The Hartree–Fock weight in H₂NC, from energy moments

H₂NC is planar (yz), with N–C in that order along the twofold axis z. It has N–H = 1.03 Å, N–C = 1.29 Å and ∠HNC = 123°. Ĥ is the Coulomb Hamiltonian of 9 electrons (6 more are frozen) in 9 orbitals: 4a₁² 1b₂² 1b₁² 5a₁² 2b₂¹ of Hartree–Fock (ROHF) in cc-pVDZ, and the 4 virtual combinations closest to the STO-3G space. Its rounded integrals define a finite-basis problem, not the continuum one. Energies are in mEh, with totals counted from E(ROHF) = −93.386 Eh. The spin-averaged Fock levels are 4a₁ −826 (54% on N), 1b₂ −714 (58% on N), 1b₁ −499 (81% on N), 5a₁ −450 (90% on C), 2b₂ −73 (94% on C), 2b₁ 278 (81% on C), 6a₁ 496 (59% on H), 3b₂ 617 (54% on H) and 7a₁ 865 (57% on C). Percentages are uncertified weights of orbitals on sets of like atoms and, below, of vectors in excitations i → a of the ROHF determinant (only the largest are listed).

ψ is the lowest of 2252 ²B₂ states (in C₂v), with energy E₀. Bound w = |⟨Φ|ψ⟩|², for the ROHF determinant Φ, from its Lanczos coefficients a_k (diagonal) and b_k, which encode its energy moments, and a sharp floor under the second level. Bounds are rounded outwards. Widths are taken from the printed bounds; other table entries, intermediate steps and diagnostics use unrounded values.

As exceptions, (V/D)², the share of the variance and the share of the slack come from the printed numbers.

The second ²B₂ level (92% 1b₁ → 2b₁), rounded down, is β = 272. A verified Cholesky factorization of Ĥ − β plus a rank-one term proves that only ψ lies below it (this step needs the whole matrix, and is not timed below). So w is Φ's whole weight below 272. These are the heaviest excitations in ψ, each with the norm V and mean energy D of its part of ĤΦ, and the first-order weight (V/D)² (all uncertified):
excitation | coupling V | energy D | (V/D)² | weight in ψ
1b₁² → 2b₁² | 100 | 1130 | 0.0078 | 0.0073
5a₁² → 2b₁² | 65 | 666 | 0.0095 | 0.0065
1b₁ → 2b₁ | 13 | 357 | 0.0013 | 0.0056
1b₂² → 3b₂² | 129 | 1839 | 0.0049 | 0.0040
4a₁ 1b₂ → 6a₁ 3b₂ | 116 | 2011 | 0.0033 | 0.0036

Their V² make up 33% of the variance, b₁² = 369.62². With a₁ = 0, Cantelli's inequality gives w ≥ 272²/(272² + 369.62²) ≈ 0.351. Next, a₂ = 2002.36, so the Ritz values are 1001.18 ∓ √(1001.18² + 369.62²) = −66.05 and 2068.41. As E₀ is below the first, averaging (Ĥ − 2068.41)² in Φ gives w ≤ (369.62² + 2068.41²)/2134.46² ≈ 0.970 (Gauss). For the other side, the pivots of the Lanczos matrix minus β start from d₁ = −272, with d₂ = 2002.36 − 272 + 369.62²/272 = 2232.6. Closing the chain with a* = β + b₂²/d₂ = 272 + 815.30²/2232.6 = 569.7 makes β an eigenvalue, with the levels −118.3, 272 and 2418.4 (Gauss–Radau) and the lowest eigenvector (1, −0.3201, 0.3793). No spectrum with these moments has less weight below β (Chebyshev–Markov–Stieltjes), so w ≥ 1/(1 + 0.3201² + 0.3793²) ≈ 0.802.

Repeating this for 10 steps (55 ms to find a_k and b_k), the lowest levels also enclose E₀ (Lehmann, Ritz). The last column uses the uncertified w = 0.94227:
k | a_k | b_k | d_k | a* | E₀ ≥ | E₀ ≤ | w ≥ | w ≤ | width/(1 − w)
1 | 0 | 370 | −272 | −230 | −502.3 | 0 | 0.351 | 1 | 11
2 | 2002 | 815 | 2233 | 570 | −118.4 | −66.0 | 0.802 | 0.970 | 2.9
3 | 2843 | 1543 | 2273 | 1320 | −88.0 | −73.9 | 0.900 | 0.959 | 1.0
4 | 3347 | 1727 | 2027 | 1744 | −81.9 | −76.7 | 0.926 | 0.953 | 0.47
5 | 3990 | 1947 | 2246 | 1960 | −80.0 | −77.9 | 0.935 | 0.949 | 0.24
6 | 3622 | 1700 | 1662 | 2011 | −79.41 | −78.53 | 0.9393 | 0.9457 | 0.11
7 | 3985 | 2015 | 1975 | 2328 | −79.20 | −78.80 | 0.9408 | 0.9441 | 0.057
8 | 4241 | 1848 | 1913 | 2057 | −79.10 | −78.93 | 0.9415 | 0.9432 | 0.029
9 | 3728 | 1548 | 1672 | 1706 | −79.058 | −78.996 | 0.94197 | 0.94264 | 0.012
10 | 3439 | 1635 | 1733 | 1814 | −79.042 | −79.016 | 0.94214 | 0.94244 | 0.0052

At k = 3, 72% of the slack is in the lower bound, whose spectrum puts 0.069 at 272. The true second level has 0.0037, and the heaviest excited levels have 0.0072 at 349 (70% 1b₁ → 2b₁), 0.0055 at 607 (90% 5a₁² → 2b₁²) and 0.0042 at 942 (34% 4a₁ 5a₁ → 2b₁²), uncertified. Lowering β to 96 or −9 would leave w ≥ 0.778 or 0.379. Knowing E₀ = −79.03 would give Eckart's w ≥ 272/351.03 ≈ 0.774, and Gordon's w ≤ 1/(1 + (79.03/369.62)²) ≈ 0.957, and then [0.922, 0.949] at k = 2, [0.9363, 0.9451] at k = 3 and [0.9401, 0.9436] at k = 4.

Varying N–C, with new orbitals each time:
N–C | b₁ | a₂ | b₂ | β | w ≥ (Cantelli) | w at k = 2 | w later | heaviest excitation
1.10 Å | 385 | 2199 | 927 | 370 | 0.479 | [0.845, 0.972] | [0.9471, 0.9510] at k = 6 | 0.67% 1b₁² → 2b₁²
1.29 Å | 370 | 2002 | 815 | 272 | 0.351 | [0.802, 0.970] | [0.9408, 0.9441] at k = 7 | 0.73% 1b₁² → 2b₁²
1.50 Å | 357 | 1793 | 753 | 179 | 0.200 | [0.703, 0.965] | [0.9248, 0.9288] at k = 8 | 1.2% 1b₁ → 2b₁
1.70 Å | 347 | 1615 | 731 | 102 | 0.079 | [0.532, 0.960] | [0.8970, 0.8998] at k = 10 | 2.6% 1b₁ → 2b₁
2.10 Å | 327 | 1372 | 710 | −18 | none | [0.082, 0.952] | [0.7704, 0.7745] at k = 16 | 9.8% 1b₁ → 2b₁

So w falls at each step from 1.10 Å to 2.10 Å.